Slowest relaxation of a stirred mixture of 4 species

N particles react by
A + B ⇌ A + D, k = 2 forward, 3 back
A + C ⇌ B + D, k = 2 forward, 2 back
A + D ⇌ C + D, k = 2 forward, 3 back
2B ⇌ 2D, k = 4 forward, 9 back
B + D ⇌ C + D, k = 6 forward, 9 back
2C ⇌ 2D, k = 3 forward, 3 back
at rates k·nn′/N, or k·n(n − 1)/N for like reactants. Bound the master equation's least nonzero decay rate Δ, over all compositions, as N → ∞.

All bounds are rounded outwards (lower ones down, upper ones up). The percentage width comes from the printed bounds.

Write dp/dt = −Hp/N. Detailed balance holds at A:B:C:D = 3:3:2:2, so H is similar to a sum of positive terms hᵢⱼ, one for each pair of particles. Two particles: H = [[2,0,−3,0,0], [0,2,0,−2,0], [−2,0,5,0,−3], [0,−2,0,8,−9], [0,0,−2,−6,12]] on AB,AC,AD,BD,CD; H = [[8,0,−18], [0,6,−6], [−8,−6,24]] on BB,CC,DD; and H = 0 on any other pair. So a pair term has norm at most 31.53.

Upper bounds. The fractions obey a′ = −2ac − 2ad + 2bd + 3cd, b′ = −2ab + 2ac + 3ad − 8b² − 8bd + 9cd + 18d², c′ = −2ac + 2ad + 8bd − 6c² − 12cd + 6d², d′ = 2ab + 2ac − 3ad + 8b² − 2bd + 6c² − 24d². Near an equilibrium, linear observables are eigenfunctions up to an error of order 1/√N, so each nonzero eigenvalue x of the linearized dynamics is at least Δ. Among the species present, its matrix is minus the Jacobian. For absent species it is instead minus the rate matrix of one such particle in that background, which counts as lost when a reaction leaves two of them. For example, by composition A:B:C:D,
1:0:0:0 has [[0,0,0,0], [0,2,0,−3], [0,0,2,0], [0,−2,0,5]], x(x − 2)(x² − 7x + 4) = 0, so Δ ≤ (7 − √33)/2 ≤ 0.6278.
3:3:2:2 has [[8,−4,0,−6], [−4,70,−24,−75], [0,−16,54,−30], [−4,−50,−30,111]]/10, x(50x³ − 1215x² + 7175x − 6576) = 0, so Δ ≤ 1.119.

Lower bounds. H² sums products of pair terms that coincide (≥ 0), share one particle (T) or are disjoint (R ≥ 0). If T + tR ≥ κH for n particles and some fixed t, averaging over the n-subsets of N particles gives T + tR(n − 3)/(N − 3) ≥ κH(N − 2)/(n − 2). For large N the left side is at most H², so Δ ≥ κ/(n − 2).

Lower bounds on Δ as n grows. Knabe's version uses only the n-particle gap ε and the pair term's norm, and the other columns are κ/(n − 2):
n | largest matrix | gap ε of H ≥ | Knabe (ε − 31.53)/(n − 2) | t = 0 | t = 1 | t = 100 | seconds
3 | 19 | 1.195 | none | fails (≈ −19) | fails (≈ −19) | fails (≈ −19) | 0.02
4 | 34 | 1.73 | none | fails (≈ −10) | fails (≈ −5.6) | fails (≈ −0.78) | 0.02
5 | 55 | 2.244 | none | fails (≈ −5.3) | fails (≈ −0.86) | 0.368 | 0.03
7 | 119 | 3.392 | none | fails (≈ −1.2) | fails (≈ −0.17) | 0.581 | 0.07
10 | 285 | 5.287 | none | fails (≈ −0.24) | 0.224 | 0.617 | 0.5

So 0.617 ≤ Δ ≤ 0.6278, a width of 1.7% of the upper bound. A worst state (uncertified) at n = 10, t = 100 has mean composition 90:8:≈0:2%, against 100:0:0:0% for the best equilibrium above.